Enclosing the natural occupation numbers of HBF

HBF lies in the yz plane, with z pointing from B to F and H on the +y side. It has B–H = 1.22 Å, B–F = 1.30 Å and ∠HBF = 121°. Ĥ is the Coulomb Hamiltonian of 9 electrons (6 more are frozen) in 8 orbitals: 4a′² 5a′² 1a″² 6a′² 7a′¹ of Hartree–Fock (ROHF) in cc-pVDZ, and the 3 virtual combinations closest to the STO-3G space. Its rounded integrals define a finite-basis problem, not the continuum one. Energies are in mEh, with totals counted from E(ROHF) = −124.683 Eh. The spin-averaged Fock levels are 4a′ −801 (81% on F), 5a′ −709 (85% on F), 1a″ −689 (91% on F), 6a′ −580 (46% on H), 7a′ −115 (90% on B), 2a″ 220 (91% on B), 8a′ 607 (63% on B) and 9a′ 673 (65% on B). Percentages are uncertified weights of orbitals on atoms and, below, of vectors in excitations i → a of the ROHF determinant (only the largest are listed).

ψ is the lowest of 1204 ²A′ states (in Cs), and n₁ ≥ … ≥ n₈ are the eigenvalues of its spin-summed one-electron density matrix. Given sharp floors L under its energy and β under the next level, bound them from the energies E and occupations of trial states φ: Ritz vectors in the Hartree–Fock determinant's Krylov spaces. Bounds are rounded outwards. Widths are taken from the printed bounds; other table entries, intermediate steps and diagnostics use unrounded values.

As an exception, sums of occupations come from their rounded bounds. The margin (±) from Weyl's inequality is rounded up.

The second ²A′ level (85% 6a′ → 7a′), rounded down, is β = 286. A verified Cholesky factorization of Ĥ − β plus a rank-one term proves that only ψ lies below it (this step needs the whole matrix, and is not timed below). A converged Temple bound gives L ≈ −40.6953. By Eckart, the angle between φ and ψ has sin²θ ≤ (E − L)/(β − L). Half of any orbital's occupation is a probability, sin²α, and no measurement separates two states by more than their angle, so α moves by at most θ. By min–max this holds for each n_k.

Krylov 4 lies 1.3857 above L, so θ ≤ arcsin √(1.3857/326.695) ≈ 0.06518. Its n₆ = 0.0191 has α = 0.0978, so ψ's lies between 2 sin²(0.0978 − θ) and 2 sin²(0.0978 + θ), in [0.002, 0.053]. Its n₄ = 1.9789 has α = 1.4679, so ψ's lies between 2 sin²(1.4679 − θ) and 2 sin²(1.4679 + θ), in [1.944, 1.998]. Weyl's inequality with the trace distance gives only n₆ = 0.0191 ± 0.131, which does not even prove it positive. The last column divides by the uncertified true n₆ = 0.0191.
φ | dimension | ms to find φ | E − L | θ ≤ | true θ (uncertified) | n₄ of φ | of ψ | n₆ of φ | of ψ | width/n₆
ROHF | 1 | <0.1 | 40.7 | 0.361 | 0.17 | 2 | [1.750, 2] | 0 | [0, 0.250] | 13
Krylov 2 | 2 | 2 | 6.61 | 0.143 | 0.083 | 1.9879 | [1.904, 2] | 0.0126 | [0, 0.098] | 5.1
Krylov 4 | 4 | 3 | 1.39 | 0.0652 | 0.046 | 1.9789 | [1.944, 1.998] | 0.0191 | [0.002, 0.053] | 2.7
Krylov 6 | 6 | 5 | 0.420 | 0.0359 | 0.026 | 1.9765 | [1.958, 1.990] | 0.0200 | [0.008, 0.037] | 1.5
Krylov 8 | 8 | 6 | 0.106 | 0.0181 | 0.012 | 1.9769 | [1.968, 1.984] | 0.0192 | [0.012, 0.027] | 0.79
Krylov 12 | 12 | 8 | 0.00733 | 0.00474 | 0.0038 | 1.9773 | [1.9752, 1.9793] | 0.0192 | [0.0173, 0.0211] | 0.20
Krylov 16 | 16 | 10 | 0.000671 | 0.00144 | 0.0011 | 1.9773 | [1.9766, 1.9779] | 0.0191 | [0.0185, 0.0197] | 0.063

With Krylov 16's θ ≤ 0.00144:
occupation | φ's natural orbital | in φ | α | in ψ
n₁ | 93% 5a′ | 1.9956 | 1.5237 | [1.99529, 1.99584]
n₂ | 97% 4a′ | 1.9892 | 1.4973 | [1.98880, 1.98965]
n₃ | 100% 1a″ | 1.9880 | 1.4932 | [1.98753, 1.98842]
n₄ | 93% 6a′ | 1.9773 | 1.4640 | [1.9766, 1.9779]
n₅ | 100% 7a′ | 0.9998 | 0.7853 | [0.9969, 1.0027]
n₆ | 100% 2a″ | 0.0191 | 0.0979 | [0.0185, 0.0197]
n₇ | 79% 8a′ | 0.0189 | 0.0973 | [0.0183, 0.0195]
n₈ | 79% 9a′ | 0.0122 | 0.0782 | [0.01177, 0.01267]

The weak occupations, from n₆ on, add up to [0.0485, 0.0519], while 9 less the others gives [0.0454, 0.0549]. Between 0.02 and 1.98, a common rule for choosing active orbitals, lie n₄ to n₅, and provably no others. Lowering L by 0.1 would widen n₆ to [0.012, 0.027], by 1 to [0.003, 0.047] and by 10 to [0, 0.144].

Varying B–F, with new orbitals, Krylov 16 gives:
B–F | E − L | β − L | θ ≤ | n₄ of φ | of ψ | n₆ of φ | of ψ
1.10 Å | 0.000468 | 332 | 0.00119 | 1.9793 (6a′) | [1.97886, 1.97983] | 0.0181 (2a″) | [0.01769, 0.01860]
1.30 Å | 0.000671 | 327 | 0.00144 | 1.9773 (6a′) | [1.9766, 1.9779] | 0.0191 (2a″) | [0.0185, 0.0197]
1.50 Å | 0.000885 | 308 | 0.00170 | 1.9747 (6a′) | [1.9739, 1.9755] | 0.0241 (8a′) | [0.0233, 0.0249]
1.80 Å | 0.00411 | 221 | 0.00432 | 1.9581 (6a′) | [1.9555, 1.9605] | 0.0431 (8a′) | [0.0406, 0.0457]
2.10 Å | 0.0258 | 135 | 0.0139 | 1.9327 (6a′) | [1.922, 1.943] | 0.0648 (8a′) | [0.055, 0.075]